Rydberg blockade on a 20-site fragment of the face-centred cubic lattice, at detuning Δ = 0

Among 20 atoms, the blockaded pairs are 1–2, 1–3, 1–6, 2–3, 2–6, 3–6, 3–9, 3–10, 3–13, 4–7, 4–11, 5–7, 5–8, 5–11, 5–12, 6–9, 6–12, 6–13, 7–11, 8–11, 8–12, 8–15, 8–18, 9–12, 9–13, 9–15, 9–16, 10–13, 10–14, 10–16, 10–17, 11–18, 12–15, 12–18, 13–16, 14–16, 14–17, 15–18, 15–19, 15–20, 18–19, 18–20, 19–20. No such pair may be doubly excited. In units of half the Rabi frequency, H = −Σ σˣᵢ − Δk on the allowed configurations, where k counts excited atoms and Δ = 0. Bound the lowest energy E₀.

Bounds, including those on Hψ/ψ, ⟨k⟩ and the cliques' levels, are rounded outwards (lower ones down, upper ones up). Widths come from the printed bounds.

Keeping the blockade only inside the cliques {1,2,3,6}, {4,7,11}, {5,8,12}, {9,13,16}, {10,14,17}, {15,18,19,20} enlarges the space, which can only lower the energy. Each clique is then a superatom whose drive grows as √size, with lowest level −√4 = −2 and −√3 > −1.733, so E₀ ≥ −2×2 − 4×1.733 = −10.932.

Off-diagonal elements are ≤ 0, so E₀ ≥ min Hψ/ψ for any ψ > 0 (Barta). The N(k) configurations with k excitations leave at most F(k) atoms free to be excited. Take ψ = 0.57ᵏ. Then Hψ/ψ (last column) is lowest for an excited set that leaves the most free:
k | N | such a set | its free atoms | F | −k/0.57 − 0.57F ≥
0 | 1 | {} | {1…20} | 20 | −11.4
1 | 20 | {4} | {1,2,3,5,6,8,9,10,12…20} | 17 | −11.45
2 | 147 | {4,5} | {1,2,3,6,9,10,13…20} | 14 | −11.49
3 | 500 | {4,5,17} | {1,2,3,6,9,13,15,16,18,19,20} | 11 | −11.54
4 | 814 | {4,5,16,17} | {1,2,3,6,15,18,19,20} | 8 | −11.58
5 | 582 | {1,4,5,13,14} | {15,18,19,20} | 4 | −11.06
6 | 148 | {1,4,5,9,10,18} | {} | 0 | −10.53
So this ψ gives E₀ ≥ −11.58. From above, ψ = 0.5ᵏ weights the rows by N×0.25ᵏ ≈ 1, 5, 9.19, 7.81, 3.18, 0.568, 0.0361. The unrounded weights give ⟨k⟩ ≥ 2.336, so E₀ ≤ −(2/0.5)⟨k⟩ ≤ −9.34.

Now let ψ be any function of k. Barta gives E₀ ≥ −11.45 if every ratio r(k) = ψ(k+1)/ψ(k) has F(k)r(k) ≤ 11.45 − k/r(k−1). Rounding each down:
  r(0) = 11.45/20 → 0.572
  r(1) = (11.45 − 1/0.572)/17 → 0.57
  r(2) = (11.45 − 2/0.57)/14 → 0.567
  r(3) = (11.45 − 3/0.567)/11 → 0.559
  r(4) = (11.45 − 4/0.559)/8 → 0.536
  r(5) = (11.45 − 5/0.536)/4 → 0.53
and finally 11.45 − 6/0.53 ≈ 0.13 ≥ 0. This is a tridiagonal eigenproblem with squared off-diagonals (k+1)F(k) = 20, 34, 42, 44, 40, 24. Rayleigh's upper bound replaces F(k) by its mean (k+1)N(k+1)/N(k), giving 20, 2²×147/20 ≈ 29.4, 3²×500/147 ≈ 30.6, 4²×814/500 ≈ 26.0, 5²×582/814 ≈ 17.9, 6²×148/582 ≈ 9.15.

Or each excited atom brings its own factor:
atoms | neighbours | factor | true occupation ≈
4, 17 | 4: {7,11} | 0.63 | 0.28
1, 2, 19, 20 | 1: {2,3,6} | 0.55 | 0.19
7, 14 | 7: {4,5,11} | 0.55 | 0.13
5, 16 | 5: {7,8,11,12} | 0.63 | 0.15
8, 13 | 8: {5,11,12,15,18} | 0.55 | 0.14
10, 11 | 10: {3,13,14,16,17} | 0.55 | 0.06
3, 18 | 3: {1,2,6,9,10,13} | 0.44 | 0.05
6, 15 | 6: {1,2,3,9,12,13} | 0.44 | 0.05
9, 12 | 9: {3,6,12,13,15,16} | 0.55 | 0.10
Of the 2212 configurations, none is worse than the first of these three:
  {1,7,8,9,10,19} excited, none free: −6/0.55 ≥ −10.910
  {1,7,8,9,14,19} excited, none free: −6/0.55 ≥ −10.910
  {1,7,8,13,14,19} excited, none free: −6/0.55 ≥ −10.910
So E₀ ≥ −10.910, against −11.58 with one factor.

Barta's and Rayleigh's bounds, each optimized separately, with parameters counted after symmetry and widths relative to the 9.599 that driving provably gains:
  ψ(k), from the two tridiagonal eigenvalues (6 parameters): [−11.4406, −9.3689], 22%
  a factor per excited atom (9 parameters): [−10.8917, −9.5641], 14%
  × a function of k (14 parameters): [−10.5614, −9.5690], 10%
  × a factor per free atom (21 parameters, 0.1 s): [−9.7390, −9.5972], 1.5%
  × second-neighbour pair factors (39 parameters, 0.3 s): [−9.6722, −9.5977], 0.78%
  eigenvector (all 2212 configurations): [−9.5991, −9.5990]

Eigenvectors also give E₀ ≥ −8.9699 at Δ = −0.25 and −10.2883 at 0.25. By concavity in Δ, the ground state's ⟨k⟩ lies between 4(9.599 − 8.9699) = 2.5164 and 4(10.2883 − 9.599) = 2.7572.